Weighted clusters for the spin-1/2 XY model on the frustrated bilayer kagome lattice, J = (1, 1, 1), Δ = 0

Spins 1/2 sit on the infinite frustrated bilayer kagome lattice. Its 2D cell has six sites (A1 to A6), and A3(−1,1) is A3 shifted by (−1,1) cells. Each cell's 27 bonds form three symmetry classes:
class 1, J₁ = 1: A1–A3, A1–A3(−1,1), A1–A5, A1–A5(0,1), A2–A4, A2–A4(1,−1), A2–A6, A2–A6(1,0), A3–A5, A3–A5(1,0), A4–A6, A4–A6(0,1) (in a layer, making separate nets)
class 2, J₂ = 1: A1–A4, A2–A3, A5–A6 (rungs, making dimers)
class 3, J₃ = 1: A1–A2, A1–A2(−1,1), A1–A6, A1–A6(0,1), A2–A5, A2–A5(1,0), A3–A4, A3–A4(1,−1), A3–A6, A3–A6(1,0), A4–A5, A4–A5(0,1) (diagonals between the layers, making a connected net)
H = Σ J (SˣᵢSˣⱼ + SʸᵢSʸⱼ + Δ SᶻᵢSᶻⱼ) counts each bond once, with Δ = 0 and ħ = 1. Bound the ground-state energy per site, e.

Bounds are rounded outwards (lower ones down, upper ones up), and a tiny safety margin can shift even round values. Gaps and percentages come from the printed numbers.

Let t₁, t₂, t₃ be the means of ⟨SˣSˣ + SʸSʸ⟩ over each class and z₁, z₂, z₃ those of ⟨SᶻSᶻ⟩ over each class. Then e = 2t₁ + 0.5 t₂ + 2t₃. One bond splits by its total Sᶻ, with levels −0.5, 0.5, 0. Term by term, e ≥ −(9/2) × 0.5 = −2.2500.

Any state bounds e from above. These repeat a unit along the given cell vectors, perhaps with commuting or disjoint gates on top, so that interval arithmetic can evaluate them on the infinite lattice.
optimized unit | repeated by | e ≤
six unentangled spins | (1,0) (0,1) | −0.375 + 10⁻⁶
six spins with 27 commuting gates exp(−iθSᶻSᶻ), one a bond, in local axes | (1,0) (0,1) | −0.4019
one 16-site and one 8-site cluster | (2,−2) (1,1) | −0.3990
one 16-site and one 8-site cluster joined by five 4-site gates | (2,−2) (1,1) | −0.4068

For Anderson's cluster bound, spread one cell's total couplings, 12 for t₁, 3 for t₂, 12 for t₃, 0 for z₁, 0 for z₂ and 0 for z₃, over the matching terms in a cluster, to make an operator W. Averaged over its symmetry copies, ⟨W⟩ = 6e in the ground state, so e ≥ λ/6 for its lowest eigenvalue λ. The weights can be tuned, and other terms added with weights that cancel over equivalent places, since neither changes that average. These are six of 50 clusters tried with tuned weights, each the best trade-off of bound and simplicity in its size range, except V, picked as a weaker contrast:
I, a 5-site simplex: A1, A2, A4, A5, A6
II, a 5-site simplex with two of its 13 neighbours: A1, A2, A4, A5, A6, A5(1,0), A1(1,−1)
III, A1 with eight of its nine neighbours: A1, A3, A5, A5(0,1), A3(−1,1), A2, A6, A6(0,1), A2(−1,1)
IV, a class-2 bond with its eight neighbours: A1, A4, A2, A3, A5, A6, A5(0,1), A6(0,1), A2(−1,1), A3(−1,1)
V, a class-1 triangle with nine of its 15 neighbours: A1, A3, A5, A2, A4, A6, A1(0,−1), A3(−1,0), A5(1,0), A5(0,1), A1(1,−1), A3(−1,1)
VI, a tetrahedron with its ten neighbours: A1, A2, A3, A4, A5, A6, A5(1,0), A5(0,1), A6(1,0), A6(0,1), A1(1,−1), A2(−1,1), A3(−1,1), A4(1,−1)

The table has certified lower bounds on e, with the number of free weights in brackets. The gap is from a row's best bound to the best trial state's energy, relative to that energy's magnitude, 0.4068.
cluster | sites | bonds by class | equal weights | tuned weights | added pair terms | added four-site terms | gap | seconds
I | 5 | 4+2+4 | −0.5958 | −0.5834 (6) | none free | −0.5834 (12) | 43% | 0.1
II | 7 | 5+2+6 | −0.6181 | −0.5324 (10) | none free | −0.5279 (28) | 30% | 0.3
III | 9 | 8+4+8 | −0.5958 | −0.4874 (6) | −0.4874 (10) | −0.4812 (98) | 18% | 1
IV | 10 | 12+5+12 | −0.4970 | −0.4730 (6) | none free | −0.4588 (34) | 13% | 3
V | 12 | 15+3+12 | −0.5995 | −0.4990 (8) | none free | not run | 23% | 1
VI | 14 | 18+7+18 | −0.4932 | −0.4619 (22) | −0.4609 (30) | not run | 13% | 9
On IV, tuned weights close 27% of the gap from −0.4970, added pair terms none and added four-site terms 16%. The 10 sites of IV beat the 12 of V by 0.0402.

Number the sites of IV from 1 to 10. Each row's terms share its weight evenly.
for | terms | equal weight | mean in a ground state of that W | tuned weight
t₁ | 1–4, 1–5, 1–7, 1–10, 2–3, 2–6, 2–8, 2–9 | 8 | −0.147 | 8.9
t₁ | 3–6, 4–5, 7–10, 8–9 | 4 | −0.138 | 3.1
t₂ | 1–2 | 0.6 | 0.242 | 1.02
t₂ | 3–4, 5–6, 7–8, 9–10 | 2.4 | 0.138 | 1.98
t₃ | 1–3, 1–6, 1–8, 1–9, 2–4, 2–5, 2–7, 2–10 | 8 | −0.147 | 8.9
t₃ | 3–5, 4–6, 7–9, 8–10 | 4 | −0.138 | 3.1
z₁ | 1–4, 1–5, 1–7, 1–10, 2–3, 2–6, 2–8, 2–9 | 0 | −0.032 | 0.79
z₁ | 3–6, 4–5, 7–10, 8–9 | 0 | −0.113 | −0.79
z₂ | 1–2 | 0 | 0.008 | −0.33
z₂ | 3–4, 5–6, 7–8, 9–10 | 0 | 0.113 | 0.33
z₃ | 1–3, 1–6, 1–8, 1–9, 2–4, 2–5, 2–7, 2–10 | 0 | −0.032 | 0.79
z₃ | 3–5, 4–6, 7–9, 8–10 | 0 | −0.113 | −0.79
Equal weights let t₂ be 0.138 on 3–4 but 0.242 on the equivalent 1–2. Tuning gives these two terms the weights 0.50 and 1.0, and both means become 0.187 in a mixture of the tuned W's lowest states. For total Sᶻ = 1, 2, 3, 4, 5, W's lowest levels are −2.8375, −2.8346, −2.8379, −1.5807, 0.0000, and no other sector goes below the least of them. With these rounded weights, interval Cholesky factorization proves W ≥ −2.8379, so e ≥ −0.4730.

The best lower bound is the table's entry for IV with added four-site terms, whose certificate isn't printed. So −0.4588 ≤ e ≤ −0.4068, which is 0.0318 to 0.0838 below the unentangled state's −0.375.
uncertified mean | optimum of cluster IV | best trial state | difference × coefficient in e
t₁ | −0.1398 | −0.1266 | 0.0264
t₂ | 0.2011 | 0.2053 | 0.0021
t₃ | −0.1398 | −0.1281 | 0.0234
z₁ | −0.0401 | −0.0219 | 0.0000
z₂ | 0.0489 | 0.0416 | 0.0000
z₃ | −0.0401 | −0.0235 | 0.0000
The last column adds up to 0.0519, which differs from cluster IV's gap of 0.0520 owing to rounding.

Retuning cluster IV, without added terms, at other values of Δ gives these bounds, beside some of its uncertified means:
Δ | e ≥ | z₁ | z₂ | z₃
−0.6 | −0.6751 | 0.25 | 0.25 | 0.25
−0.4 | −0.4501 | 0.25 | 0.25 | 0.25
−0.2 | −0.4435 | −0.04 | 0.07 | −0.04
0.2 | −0.5078 | −0.05 | 0.06 | −0.05
0.4 | −0.5465 | −0.06 | 0.07 | −0.06
0.8 | −0.6307 | −0.06 | 0.08 | −0.06
Used as a trial state at another Δ, the original ground state has energy e + (2z₁ + 0.5 z₂ + 2z₃)(Δ), which can't be below that row's bound. Since e ≤ −0.4068, Δ = 0.8 gives 2z₁ + 0.5 z₂ + 2z₃ ≥ (−0.6307 + 0.4068)/0.8 ≥ −0.280 and Δ = −0.4 gives 2z₁ + 0.5 z₂ + 2z₃ ≤ (−0.4501 + 0.4068)/(−0.4) ≤ 0.109.